SU(4) electrons at fillings 2/5, 9/10 and 5/3 of graphene's N = 2 Landau level, above a metal gate

Electrons with four degenerate flavours on the infinite plane are confined to graphene's N = 2 Landau level, with ν particles per flux quantum. Lengths are in magnetic lengths ℓ, and energies in e²/ℓ. A metal plane at distance 0.8 gives each charge an opposite image. The pair potential is v(r) = 1/r − 1/√(r² + 2.56), with transform v̂(k) = 2π(1 − exp(−1.6k))/k. The level's form factor is F = 1 − (3/4)x + (1/16)x², with x = k². We bound ε, the least interaction energy per particle less the uniform mean field, over all flavour states, in this projected model.

Bounds are rounded outwards: lower ones and their terms down, and upper ones (the trial states' energies) up. Gaps and percentages come from the printed numbers.

The guiding centres Rⱼ have a structure factor s = ⟨|Σⱼ exp(ik·Rⱼ)|²⟩/N ≥ 0, averaged over angles and without the mean density's peak. Write x = k² and [f] = ∫s f exp(−x/2) dx. A particle has on average aₘ = 2ν − 2(−1)ᵐ + [Lₘ] ≥ 0 partners of relative angular momentum m, with Laguerre's Lₘ(x). Swapping a pair's flavours gives −(−1)ᵐ, so the SU(4) generators' structure factor, also nonnegative, has moments [Lₘ]′ = 15/2 − (5/4)aₘ for even m and −15/2 + (3/4)aₘ for odd m. With U = (1 − (3/4)x + (1/16)x²)² v̂/(4π), ε = ε₀ + [U]/2, where ε₀ = −½∫U exp(−x/2) dx = −0.17552, rounded down. Since s ≥ 0, any W ≤ U has [W] ≤ [U], and any Y ≥ 0 has [Y] ≥ 0. A certificate is a W whose moment the constraints bound from below. Interval arithmetic proves each inequality for all x > 0.

ν = 2/5.
W = 0.064785L₀ − 0.0000075L₁ + 0.0422475L₂ + 0.0363425L₃ + 0.0182075L₄ + 0.0019625L₅ = 0.1635375 − 0.2761575x + 0.280145x²/2 − 0.1287975x³/6 + 0.02802x⁴/24 − 0.0019625x⁵/120 ≤ U
Y = 0.00002L₀ − 0.00001L₁ + 0.00001L₂ − 0.00001L₃ + 0.00001L₄ − 0.00001L₅ = 0.00001 + 0.00003x − 0.00006x²/2 + 0.00007x³/6 − 0.00004x⁴/24 + 0.00001x⁵/120 ≥ 0

x | 0.5 | 1 | 1.7 | 2.5 | 4 | 7.8 | 9.5 | 18.6
U | 0.1966 | 0.0390 | 0.0030 | 0.0683 | 0.2398 | 0.1942 | 0.0378 | 8.711
W | 0.0579 | 0.0071 | 0.0029 | 0.0572 | 0.2084 | 0.1940 | 0.0209 | 8.683
Y | 0.00002 | 0.00002 | 0.00002 | 0.00002 | 0.0001 | 0.0002 | 0.0005 | 0.0513

So [W] − [Y]′ = 0.17336 − 0.327075ν + 0.06481a₀ + 0.04226a₂ + 0.03635a₃ + 0.01822a₄ + 0.00197a₅, and ε ≥ −0.17552 + 0.02126 = −0.15426.

ν = 9/10. No short certificate was found that gains much.

ν = 5/3. No short certificate was found that gains much.

Upper bounds come from Hartree–Fock states with full flavours and one partly filled. Uniform occupation f of a flavour gives its particles fε₀. Each crystal starts as named and is iterated towards self-consistency, which changes its pattern where marked. One crystal that converged poorly is left out.

State | ν = 2/5 | ν = 9/10 | ν = 5/3
uniform occupation | −0.0702 | −0.1579 | −0.1521
stripes | −0.1186 (period 5.5) | −0.1621 (period 6) | −0.1621 (period 5.4)
triangular Wigner crystal | −0.0977 | −0.1633 (of holes) | −0.1600 (of holes)
triangular crystal of 2-particle bubbles | −0.1225 | −0.1629 (of holes, relaxed to a honeycomb) | −0.1639 (of holes)
triangular crystal of 3-particle bubbles | −0.1151 | – | −0.1602 (of holes)
triangular crystal of 4-particle bubbles | −0.0995 | – | –

Optimized lower bounds follow, first from the pair constraints up to a given m, and last with one group of them left out.

Constraints | ν = 2/5 | ν = 9/10 | ν = 5/3 | Time
s ≥ 0 alone | −0.1756 | −0.1756 | −0.1756 | –
m ≤ 1 | −0.1756 | −0.1756 | −0.1756 | 0.05 s
m ≤ 3 | −0.1694 | −0.1756 | −0.1756 | 0.06 s
m ≤ 5 | −0.1540 | −0.1756 | −0.1756 | 0.09 s
m ≤ 7 | −0.1540 | −0.1756 | −0.1756 | 0.1 s
m ≤ 11 | −0.1539 | −0.1756 | −0.1756 | 0.3 s
m ≤ 15 | −0.1539 | −0.1756 | −0.1756 | 0.2 s
m ≤ 19 | −0.1539 | −0.1755 | −0.1756 | 0.4 s
m ≤ 18 without aₘ ≥ 0 | −0.1756 | −0.1756 | −0.1756 | –
m ≤ 19 without the flavour channel | −0.1539 | −0.1755 | −0.1756 | –

With gaps relative to the best trial energy:
At ν = 2/5, −0.1539 ≤ ε ≤ −0.1225 (26%); at maximal polarization, the pair constraints of the one partly filled flavour give ε ≥ −0.1517.
At ν = 9/10, −0.1755 ≤ ε ≤ −0.1633 (7.5%); at maximal polarization, the pair constraints of the one partly filled flavour give ε ≥ −0.1635.
At ν = 5/3, −0.1756 ≤ ε ≤ −0.1639 (7.1%); at maximal polarization, the pair constraints of the one partly filled flavour give ε ≥ −0.1687.

The first amplitudes at the relaxations' optima are uncertified, and 0 means under 0.0005. They're left out for ν = 9/10 and ν = 5/3.

m | 0 | 1 | 2 | 3 | 4 | 5 | 6 | 7
pseudopotential Vₘ | 0.209 | 0.101 | 0.121 | 0.0966 | 0.0625 | 0.0329 | 0.0215 | 0.0153
ν = 2/5: aₘ with pair constraints | 0 | 1.09 | 0 | 0 | 0 | 0 | 4.80 | 1.87
in the best trial state | 0 | 1.14 | 0 | 0.86 | 0 | 1.68 | 0 | 2.06